A particle in an undecomino

· · A B ·
· C D E ·
· F G H I
J K · · ·

A to K are unit squares. Bound the lowest eigenvalue λ of the continuum −∇² in the lettered region, with ψ = 0 on its walls. How is the kinetic energy shared between the directions?

Bounds, including the ranges in percent, are rounded outwards (lower ones down, upper ones up). Gaps and those ranges come from the printed bounds.

Enlarging the region lowers λ, so the enclosing 5×4 box gives λ ≥ π²(1/25 + 1/16) ≥ 1.011. Rounding it into a disc of the same area 11 also lowers it (Faber–Krahn), so λ ≥ 2.4048²π/11 ≥ 1.651. Along a wall-to-wall chord of length ℓ, the kinetic energy is at least π²/ℓ² per unit probability. Summed over the axis-parallel chords through a point, 1/ℓ² is 1/16 + 1/9 = 25/144 in F, G and H; 1/9 + 1/9 = 2/9 in C, D and E; 1/9 + 1/4 = 13/36 in A, B and K; 1/16 + 1 = 17/16 in I; 1/4 + 1 = 5/4 in J. So λ ≥ 25π²/144 ≥ 1.713.

The inscribed 2×3 rectangle ABDEGH gives λ ≤ 13π²/36 ≤ 3.565. A better trial state mixes the normalized ground states of two rectangles, each extended by zero: u₁ on ABDEGH (2×3, level 3.565) and u₂ on CDEFGH (3×2, level 3.565). Where they overlap, (∫uᵢuⱼ, ∫∇uᵢ·∇uⱼ) is (0.656, 1.44) for u₁u₂. These are rounded to the safe side, and ψ = u₁ + u₂ has ∫ψ² ≥ 3.312 and ∫|∇ψ|² ≤ 10.01, so λ ≤ 3.023.

Hersch's method gives each shared edge its own number p, and adds p∫ψ² over that edge to the energy on one side and −p∫ψ² on the other, which changes nothing in total. Each square then separates into intervals with these Robin coefficients at their ends (∞ at walls), and λ is at least the lowest square's level. The table gives each interval's two coefficients and its ground state, with rounded constants and coordinates measured within the square, and adds up the exact levels, each rounded down.

square | x ends: ground state | y ends: ground state | level ≥
A | (∞, 0.4): sin(1.79x) | (−1.2, ∞): sinh(0.790(1−y)) | 3.206 − 0.625 = 2.581
B | (−0.4, ∞): sin(1.26(1−x)) | (−0.7, ∞): sin(0.921(1−y)) | 1.598 + 0.847 = 2.445
C | (∞, −1.1): sinh(0.553x) | (0.3, ∞): sin(1.74(1−y)) | −0.307 + 3.032 = 2.725
D | (1.1, 0.4): cos(1.12x − 0.78) | (0.3, 1.2): cos(1.10y − 0.27) | 1.253 + 1.203 = 2.456
E | (−0.4, ∞): sin(1.26(1−x)) | (0.3, 0.7): cos(0.945y − 0.31) | 1.598 + 0.892 = 2.490
F | (∞, −0.3): sin(1.35x) | (1.9, −0.3): sin(0.813y + 0.40) | 1.829 + 0.660 = 2.489
G | (0.3, 0.4): cos(0.812x − 0.35) | (∞, −0.3): sin(1.35y) | 0.659 + 1.829 = 2.488
H | (−0.4, 2.7): sin(0.822(1−x) + 0.30) | (∞, −0.3): sin(1.35y) | 0.676 + 1.829 = 2.505
I | (−2.7, ∞): sinh(2.67(1−x)) | (∞, ∞): sin(πy) | −7.153 + 9.869 = 2.716
J | (∞, −2.7): sinh(2.67x) | (∞, ∞): sin(πy) | −7.153 + 9.869 = 2.716
K | (2.7, ∞): sin(2.41(1−x)) | (∞, −1.9): sinh(1.80y) | 5.819 − 3.236 = 2.583

Hence λ ≥ 2.445, set by B. Subdividing tightens this. Each row below uses the optimal p on its grid for the lower bound, and Rayleigh–Ritz with piecewise biquadratic functions for the upper one. Graded parts grow as 1:3:5:… from both ends.

parts per side | numbers p | functions | lower | upper | gap/upper | time
1 | 13 | 27 | 2.500 | 2.694 | 7.2% | 9 ms
2 equal | 70 | 141 | 2.571 | 2.668 | 3.6% | 20 ms
4 equal | 316 | 633 | 2.614 | 2.660 | 1.7% | 40 ms
8 equal | 1336 | 2673 | 2.636 | 2.657 | 0.79% | 0.1 s
8 graded | 1336 | 2673 | 2.644 | 2.655 | 0.41% | 0.1 s
16 graded | 5488 | 10977 | 2.6514 | 2.6544 | 0.11% | 0.7 s

The certificate's 2.445 closes 78% of the gap between the chords' 1.713 and the upper bound 2.6544.

Let T be the ground state's kinetic energy along the x axis. Multiplying that term by t is the same as dividing lengths along the axis by √t, and the new level is at most 2.6544 + (t − 1)T.

t | lower | upper | hence
0.25 | 1.5686 | 1.5707 | T ≤ 1.45
0.64 | 2.1630 | 2.1670 | T ≤ 1.37
0.81 | 2.3981 | 2.4025 | T ≤ 1.35
1.21 | 2.9163 | 2.9218 | T ≥ 1.24
1.44 | 3.1980 | 3.2040 | T ≥ 1.23
4 | 5.928 | 5.939 | T ≥ 1.09

With 2.6514 ≤ λ ≤ 2.6544, T is 46% to 51% of λ along x (the best trial state has 48.9%).